Certified correlations of a spin-½ Heisenberg strip with four sites, two triangles and one pendant spin per cell

Each cell n ∈ ℤ has spins aₙ, bₙ, cₙ and dₙ of length ½ (ħ = 1), and

H = Σₙ [aₙ·bₙ − aₙ·cₙ − aₙ·dₙ − cₙ·aₙ₊₁ − dₙ·aₙ₊₁ + cₙ·dₙ].

Bound the mean of O = aₙ·cₙ, averaged over n, in every ground state, and then other correlations.

Bounds, including those on probabilities, are rounded outwards (lower ones down, upper ones up). Widths and probabilities come from the printed bounds.

The spectrum of O runs from −0.75 to 0.25. A matrix-product state of bond dimension χ = 2 has energy at most U = −1.499999 per cell. A ground state of H is a trial state for H + tΣₙO, so if that operator's energy is at least L(t), then t⟨O⟩ ≥ L(t) − U.

For t = 0.25, that operator is the sum of the translates of

K = a₁·b₁ − 0.75 a₁·c₁ − a₁·d₁ − c₁·a₂ − d₁·a₂ + c₁·d₁.

The sectors of K begin at −1.5043 for total spin ½, −1.220 for 3/2 and −0.4375 for 5/2. So ⟨O⟩ ≥ (−1.505 + 1.499999)/0.25 ≥ −0.021.

For t = −0.25, take

K = a₁·b₁ − 1.25 a₁·c₁ − a₁·d₁ − c₁·a₂ − d₁·a₂ + c₁·d₁.

The sectors of K begin at −1.504 for total spin ½, −1.321 for 3/2 and −0.5625 for 5/2. So ⟨O⟩ ≤ (−1.504 + 1.499999)/(−0.25) ≤ 0.017.

Averaged over translations, any state's density matrix on the consecutive sites b₁, c₁, d₁, a₂, b₂, c₂, d₂, a₃, b₃, c₃, d₃ (written b₁…d₃) has equal marginals on its first and last seven spins. Minimizing the energy over all such matrices, at round values of t picked with hindsight from the optimization below, gives:

t | L(t) | ⟨O⟩
−0.01 | −1.500007 | ≤ 0.0008
−0.005 | −1.500002 | ≤ 0.0006
−0.002 | −1.5000003 | ≤ 0.0007
0.002 | −1.5000003 | ≥ −0.0007
0.005 | −1.500002 | ≥ −0.0006
0.01 | −1.500007 | ≥ −0.0008

With t optimized for each side (in places only coarsely), and shown rounded, the interval is as follows. Each row rests on separate certificates, which are not printed. Widths are fractions of the operator's spectral range.

best cluster tried of each length, by L(0) | L(0) | best t found (lower, upper) | ⟨O⟩ | width | time
a₁…a₂ | −1.500001 | 0.0035, −0.0035 | −0.0006 to 0.0006 | 0.12% | 0.2 s
a₁…b₂ | −1.500001 | 0.0035, −0.0035 | −0.0006 to 0.0006 (valid, but perhaps not optimal) | 0.12% | 0.3 s
a₁…c₂ | −1.500001 | 0.0035, −0.0035 | −0.0006 to 0.0006 (valid, but perhaps not optimal) | 0.12% | 0.4 s
a₁…d₂ | −1.500001 | 0.0039, −0.0039 | −0.0006 to 0.0006 | 0.12% | 0.3 s
a₁…a₃ | −1.500001 | 0.0039, −0.0039 | −0.0006 to 0.0006 | 0.12% | 0.8 s
a₁…b₃ | −1.500001 | 0.0039, −0.0039 | −0.0006 to 0.0006 | 0.12% | 4 s
b₁…d₃ | −1.500001 | 0.0039, −0.0039 | −0.0006 to 0.0006 | 0.12% | 9 s

Without any U, b₁…d₃ allows −0.75 to 0.25; with U = −0.99999 (χ = 1), −0.416 to 0.25.

The same method bounds other means. The last two columns, from the density matrix that gives L(0) and from the trial state, are uncertified.

operator | spectral range | proved on b₁…d₃ | width | at L(0) | trial state
aₙ·bₙ | 1 | −0.75 to −0.74999 | 0.0010% | −0.75000 | −0.75000
aₙ·cₙ | 1 | −0.0006 to 0.0006 | 0.12% | 0.0000 | 0.0000

These averages over n have consequences. The spins aₙ and bₙ are entangled for at least some n, as −0.74999 < −0.25, the limit for separable states, and form a singlet with mean probability 99.9 to 100.0%. The sign of ⟨aₙ·cₙ⟩ stays open.